Rydberg blockade on a line of 17, at detuning Δ = 2

17 atoms are numbered along a line, and atoms up to three places apart are blockaded. No such pair may be doubly excited. In units of half the Rabi frequency, H = −Σ σˣᵢ − Δk on the allowed configurations, where k counts excited atoms and Δ = 2. Bound the lowest energy E₀.

Bounds, including those on Hψ/ψ, ⟨k⟩ and the cliques' levels, are rounded outwards (lower ones down, upper ones up). Widths come from the printed bounds.

Keeping the blockade only inside the cliques {1,2,3,4}, {5,6,7,8}, {9,10,11,12}, {13}, {14,15,16,17} enlarges the space, which can only lower the energy. Each clique is then a superatom whose drive grows as √size, with lowest level −(2 + √(4 + 4×4))/2 > −3.237 and −(2 + √(4 + 4×1))/2 > −2.415, so E₀ ≥ −4×3.237 − 2.415 = −15.363.

Off-diagonal elements are ≤ 0, so E₀ ≥ min Hψ/ψ for any ψ > 0 (Barta). The N(k) configurations with k excitations leave at most F(k) atoms free to be excited. Take ψ = 0.91ᵏ. Then Hψ/ψ (last column) is lowest for an excited set that leaves the most free:
k | N | such a set | its free atoms | F | −k/0.91 − 2k − 0.91F ≥
0 | 1 | {} | {1…17} | 17 | −15.47
1 | 17 | {1} | {5…17} | 13 | −14.93
2 | 91 | {1,5} | {9…17} | 9 | −14.39
3 | 165 | {1,5,9} | {13…17} | 5 | −13.85
4 | 70 | {1,5,9,13} | {17} | 1 | −13.31
5 | 1 | {1,5,9,13,17} | {} | 0 | −15.5
So this ψ gives E₀ ≥ −15.50. From above, ψ = 0.9ᵏ weights the rows by N×0.81ᵏ ≈ 1, 13.8, 59.7, 87.7, 30.1, 0.349. The unrounded weights give ⟨k⟩ ≥ 2.691, so E₀ ≤ −(2 + 2/0.9)⟨k⟩ ≤ −11.36.

Now let ψ be any function of k. Barta gives E₀ ≥ −13.92 if every ratio r(k) = ψ(k+1)/ψ(k) has F(k)r(k) ≤ 13.92 − 2k − k/r(k−1). Rounding each down:
  r(0) = 13.92/17 → 0.8188
  r(1) = (13.92 − 2 − 1/0.8188)/13 → 0.8229
  r(2) = (13.92 − 4 − 2/0.8229)/9 → 0.8321
  r(3) = (13.92 − 6 − 3/0.8321)/5 → 0.8629
  r(4) = (13.92 − 8 − 4/0.8629)/1 → 1.2844
and finally 13.92 − 10 − 5/1.2844 ≈ 0.027 ≥ 0. This is a tridiagonal eigenproblem with squared off-diagonals (k+1)F(k) = 17, 26, 27, 20, 5. Rayleigh's upper bound replaces F(k) by its mean (k+1)N(k+1)/N(k), giving 17, 2²×91/17 ≈ 21.4, 3²×165/91 ≈ 16.3, 4²×70/165 ≈ 6.79, 5²×1/70 ≈ 0.357.

Or each excited atom brings its own factor:
atoms | neighbours | factor | true occupation ≈
1, 17 | 1: {2,3,4} | 1.23 | 0.78
2, 16 | 2: {1,3,4,5} | 0.66 | 0.02
3, 15 | 3: {1,2,4,5,6} | 0.66 | 0.01
4, 14 | 4: {1,2,3,5,6,7} | 0.66 | 0.01
5, 13 | 5: {2,3,4,6,7,8} | 1.23 | 0.70
6, 12 | 6: {3,4,5,7,8,9} | 0.66 | 0.03
7, 11 | 7: {4,5,6,8,9,10} | 0.66 | 0.03
8, 10 | 8: {5,6,7,9,10,11} | 0.66 | 0.02
9 | 9: {6,7,8,10,11,12} | 1.23 | 0.67
Of the 345 configurations, none is worse than the first of these three:
  none excited, all free: −5×1.23 − 12×0.66 ≥ −14.070
  {1,5,9,13,17} excited, none free: −10 − 5/1.23 ≥ −14.066
  {3,7,11,15} excited, none free: −8 − 4/0.66 ≥ −14.061
So E₀ ≥ −14.070, against −15.50 with one factor.

Barta's and Rayleigh's bounds, each optimized separately, with parameters counted after symmetry and widths relative to the 2.2479 that driving provably gains below −10:
  ψ(k), from the two tridiagonal eigenvalues (5 parameters): [−13.9169, −11.4848], 108%
  a factor per excited atom (9 parameters): [−14.0649, −12.1944], 83%
  × a function of k (13 parameters): [−13.3092, −12.2070], 49%
  × a factor per free atom (21 parameters): [−12.5198, −12.2367], 13%
  × pair factors at distance 2 in the blockade graph (32 parameters, 0.2 s): [−12.3654, −12.2399], 5.6%
  eigenvector (all 345 configurations): [−12.2480, −12.2479]

Elsewhere ψ(k) gives [−3.53, −3.28] at Δ = −4, [−8.51, −7.13] at Δ = 0 and [−100.26, −100.01] at Δ = 20. For large Δ the ends approach −5Δ − 5/Δ and −5Δ − 0.357/Δ.